An electron in a tetragonal nanocrystal with 16 facets

In nm, the crystal is cut out by x ≤ 2, x + y ≤ 3 and x + 2z ≤ 4, with their images under all sign changes and the exchange of x and y. Bound the lowest eigenvalue λ of the continuum −∇² with hard walls, and the confinement energy 38.1λ/m meV for an effective mass of m = 0.1 electron masses.

Bounds are rounded outwards (lower ones down, upper ones up). Gaps, percentages and energies in meV come from the printed bounds.

facet | copies | corners | area | distance from (0, 0, 0) | copies×area/distance
x = 2 | 4 | (2, −1, −1), (2, 1, −1), (2, 1, 1), (2, −1, 1) | 4 | 2 | 8
x + y = 3 | 4 | (2, 1, −1), (3/2, 3/2, −5/4), (1, 2, −1), (1, 2, 1), (3/2, 3/2, 5/4), (2, 1, 1) | 9√2/4 | 3√2/2 | 6
x + 2z = 4 | 8 | (3/2, −3/2, 5/4), (2, −1, 1), (2, 1, 1), (3/2, 3/2, 5/4), (0, 0, 2) | 7√5/4 | 4√5/5 | 35/2

The volume is 32/3 + 9 + 56/3 = 115/3, and a ball of that volume has a lower level (Faber–Krahn), so λ ≥ 2.255. A trial state that is constant on scaled copies of the surface gives λ ≤ π²Σ(area/distance)/(3×volume) ≈ π²×31.500/(3×38.333), at most 2.704.

The section at height z or −z has the area S = 14 for 0 ≤ z ≤ 1, 14 + 16z − 16z² for 1 ≤ z ≤ 5/4 and 64 − 64z + 16z² for 5/4 ≤ z ≤ 2. By Faber–Krahn in the plane it costs at least V = (2.4048255…)²π/S, so the lowest level of −f″ + Vf is a lower bound. With each slab's least V, integrate −f″ + Vf = 2.07f downwards from f(2) = 0:

down to z | largest S | V ≥ | −f′/f
1.9 | 0.1600 | 113 | 13.5
1.8 | 0.6400 | 28.3 | 7.09
1.7 | 1.440 | 12.6 | 4.81
1.6 | 2.560 | 7.09 | 3.60
1.5 | 4.000 | 4.54 | 2.83
1.4 | 5.760 | 3.15 | 2.29
1.3 | 7.840 | 2.31 | 1.89
1.2 | 10.16 | 1.78 | 1.56
1.1 | 12.24 | 1.48 | 1.30
1 | 14.00 | 1.29 | 1.08
0.9 | 14.00 | 1.29 | 0.904
0.8 | 14.00 | 1.29 | 0.757
0.7 | 14.00 | 1.29 | 0.631
0.6 | 14.00 | 1.29 | 0.520
0.5 | 14.00 | 1.29 | 0.420
0.4 | 14.00 | 1.29 | 0.328
0.3 | 14.00 | 1.29 | 0.242
0.2 | 14.00 | 1.29 | 0.160
0.1 | 14.00 | 1.29 | 0.080
0 | 14.00 | 1.29 | 0.0020

With no node and f still growing at the middle, λ ≥ 2.07. Among states even under x → −x, y → −y and z → −z, Liu's Crouzeix–Raviart bound (11050 faces) puts the first two levels above 2.27 and 6.58. Given the second, Lehmann–Goerisch turns each Ritz upper bound into a lower one, here with polynomials on 94 tetrahedra:

degree | functions | lower | upper | gap/upper | time
2 | 131 | 2.367 | 2.410 | 1.8% | 30 ms
3 | 433 | 2.3819 | 2.3837 | 0.076% | 50 ms
4 | 1018 | 2.38252 | 2.38288 | 0.015% | 90 ms
6 | 3413 | 2.382662 | 2.382716 | 0.0023% | 0.6 s

With 2.382662 ≤ λ ≤ 2.382716, the energy is 907.794 to 907.815 meV, of which Faber–Krahn proves 95% and the slices 87%. The lowest level that is odd under x → −x lies in [4.5747, 4.5759], by the same method, so it is 835.14 to 835.63 meV higher. The lowest level that is odd under z → −z lies in [5.4149, 5.4163], by the same method, so it is 1155.2 to 1155.9 meV higher.